The fourth ²P° level of Fe²³⁺, by projecting the repulsion

Fe²³⁺ has three electrons around a clamped point nucleus of charge Z = 26. In the continuum, H = Σᵢ(pᵢ²/2 − 26/rᵢ) + Σᵢ<ⱼ 1/rᵢⱼ hartree. The sector ²P° has spin 1/2, L = 1 and odd parity, with multiplets at E₁ ≤ E₂ ≤ …. Enclose E₄.

Bounds and ranges are rounded outwards (lower ends down, upper ends up), with the blocks' levels rounded down. The shares kept and each step's gap come from the printed numbers.

Without repulsion the orbitals lie at −338/n², and ²P° begins with 1s²2p at −760.5; 1s²3p at −713.556; 1s²4p at −697.125; 1s²5p at −689.52; 1s²6p at −685.389. So E₄ ≥ −689.52. As Z → ∞ the fourth level becomes 1s²5p. The hydrogenic Slater integrals of 1s²5p, in units of Z, are F⁰ = 5/8 for 1s²; F⁰ = 0.03949, G¹ = 0.002787 for 1s5p.

For a projector P on pair functions, Cauchy–Schwarz gives 1/r₁₂ ≥ P(P r₁₂ P)⁻¹P (Bazley). With a single function this replaces ⟨1/r₁₂⟩ by 1/⟨r₁₂⟩. At Z = 26 the three pairs of 1s²5p ²P° are:
pair | number | ⟨1/r₁₂⟩ | ⟨r₁₂⟩ | share kept
1s² ¹S | 1 | F⁰ = 16.25 | 0.08413 | 73%
1s5p ³P° | 3/2 | F⁰ − G¹/3 = 1.003 | 1.406 | 71%
1s5p ¹P° | 1/2 | F⁰ + G¹/3 = 1.051 | 1.405 | 68%
Summed over pairs, that keeps 13.3 of a repulsion of 18.3.

Let P cover all pairs from 1s, 2p–5p, so that an electron outside this set feels no repulsion. Lower all omitted orbitals of each l to the first of them, written for instance ≥6p (Fox). This comparison Hamiltonian splits into blocks. The inner block, with all three in the set, has 68 states, starting at −738.191, −696.947, −682.580 and −675.980. The others have infinitely degenerate levels. Here are the lowest few, one for each symmetry of the core, which is named by its largest component:
1s² ¹S + ≥6p: −664.034 − 338/36 ≥ −673.423
1s2p ³P° + ≥2s: −417.397 − 338/4 ≥ −501.897
No such block undercuts −675.980, so E₄ ≥ −675.980.

Next we add hydrogenic shells or compact orbitals r^(l+j) exp(−52r), j = 0, 1, …, whose one-electron levels are also replaced by lower bounds. Compact (1,1) means one s and one p in all. At each step E₄ lies above the lesser of the two block columns, and below full CI in the same orbitals, all verified in interval arithmetic. Gaps are relative to 18.080, the best CI energy's rise above −689.52, and times leave out the integrals and the other moves.
step | added | states | inner block's fourth level | lowest other block | CI | gap | seconds | other moves tried, and their gaps
1 | 1s, 2p–5p | 68 | −675.980 | ¹S + ≥6p at −673.423 | −670.979 | 28% | 0.05 | –
2 | compact (1,1) | 145 | −672.973 | ¹S + ≥6p at −670.432 | −671.050 | 11% | 0.03 | 6p: 26%
3 | compact (2,2,1) | 324 | −672.370 | ¹S + ≥6p at −669.857 | −671.129 | 6.9% | 0.1 | 6p: 9.0%
4 | 6p | 469 | −672.270 | ¹S + ≥7p at −667.365 | −671.332 | 5.2% | 0.08 | compact (3,3,2,1): 5.6%; 3d: 6.9%
5 | compact (3,3,2,1) | 981 | −672.065 | ¹S + ≥7p at −667.199 | −671.361 | 3.9% | 0.1 | 7p: 4.8%; 3d: 5.2%
6 | compact (5,4,3,2) | 2024 | −671.946 | ¹S + ≥7p at −667.114 | −671.377 | 3.1% | 0.2 | 7p: 3.5%; 3d: 3.9%
7 | compact (7,6,5,4,3) | 6723 | −671.794 | ¹S + ≥7p at −667.019 | −671.400 | 2.2% | 0.6 | 7p: 2.8%; 3d: 3.1%
8 | 7p | 7536 | −671.764 | ¹S + ≥8p at −665.403 | −671.426 | 1.9% | 0.8 | 3d: 2.2%
9 | 8p | 8429 | −671.750 | ¹S + ≥9p at −664.294 | −671.435 | 1.7% | 1.5 | 3d: 1.9%
10 | 9p | 9408 | −671.745 | ¹S + ≥10p at −663.501 | −671.440 | 1.7% | 4.0 | 3d: 1.7%
Thus −671.745 ≤ E₄ ≤ −671.440, from step 10.

These diagnostics are uncertified, and use unrounded values. The last CI state's repulsion of 17.9 comes mainly from the pair symmetries below. The fourth column is the share that the projection misses in each step's own CI state. The last is how far the fourth inner level, whichever state that then is, falls if this symmetry's repulsion is dropped.
symmetry | pairs | repulsion | missed at steps 1–10 | fall
¹S | 1.00 | 15.9 | 26%, 6.6%, 3.4%, 3.4%, 2.4%, 1.9%, 1.3%, 1.3%, 1.3%, 1.3% | 15.9
³P° | 1.50 | 1.43 | 30%, 22%, 15%, 7.6%, 4.7%, 3.1%, 1.5%, 1.0%, 0.83%, 0.74% | 1.39
¹P° | 0.50 | 0.500 | 34%, 24%, 15%, 8.1%, 5.0%, 3.4%, 1.7%, 1.2%, 1.1%, 0.97% | 0.473
In all 0.23 is missed, 93% of it in ¹S pairs, against a last gap of 0.305. Traces aside, the CI state (in brackets, the inner block's) has 2.000 (2.000) s and 1.000 (1.000) p electrons, and in unscreened orbitals it includes 93.2% (94.1%) 1s²5p, 4.1% (3.0%) 1s²6p, 1.7% (1.4%) 1s²4p and 0.49% (0.33%) 1s²7p.

The ²P° continuum starts at the lowest ¹S level of Fe²⁴⁺, which a separate calculation puts in [−659.91, −659.90]. So E₄ is bound by 11.53 to 11.85 hartree (313.7 to 322.5 eV). Step 10's other eigenvalues put E₁ in [−732.854, −732.594], E₂ in [−692.376, −692.094] and E₃ in [−678.259, −677.968]. With the inner block's next level in place of its fourth, the lower bound on E₅ first clears −671.440 at step 2, with −670.432, and reaches −668.214 at step 10, which proves E₅ − E₄ ≥ 3.226.

Beyond first order, Δ = E₄ + (51/50)Z² − 0.70305Z lies in [−0.505, −0.199]. Projection and CI at other charges give:
Si¹¹⁺, Z = 14 (1s, 2p–9p + 25 compact): E₄ in [−190.444, −190.288], Δ in [−0.367, −0.210]
Ar¹⁵⁺, Z = 18 (1s, 2p–9p + 25 compact): E₄ in [−318.239, −318.031], Δ in [−0.414, −0.205]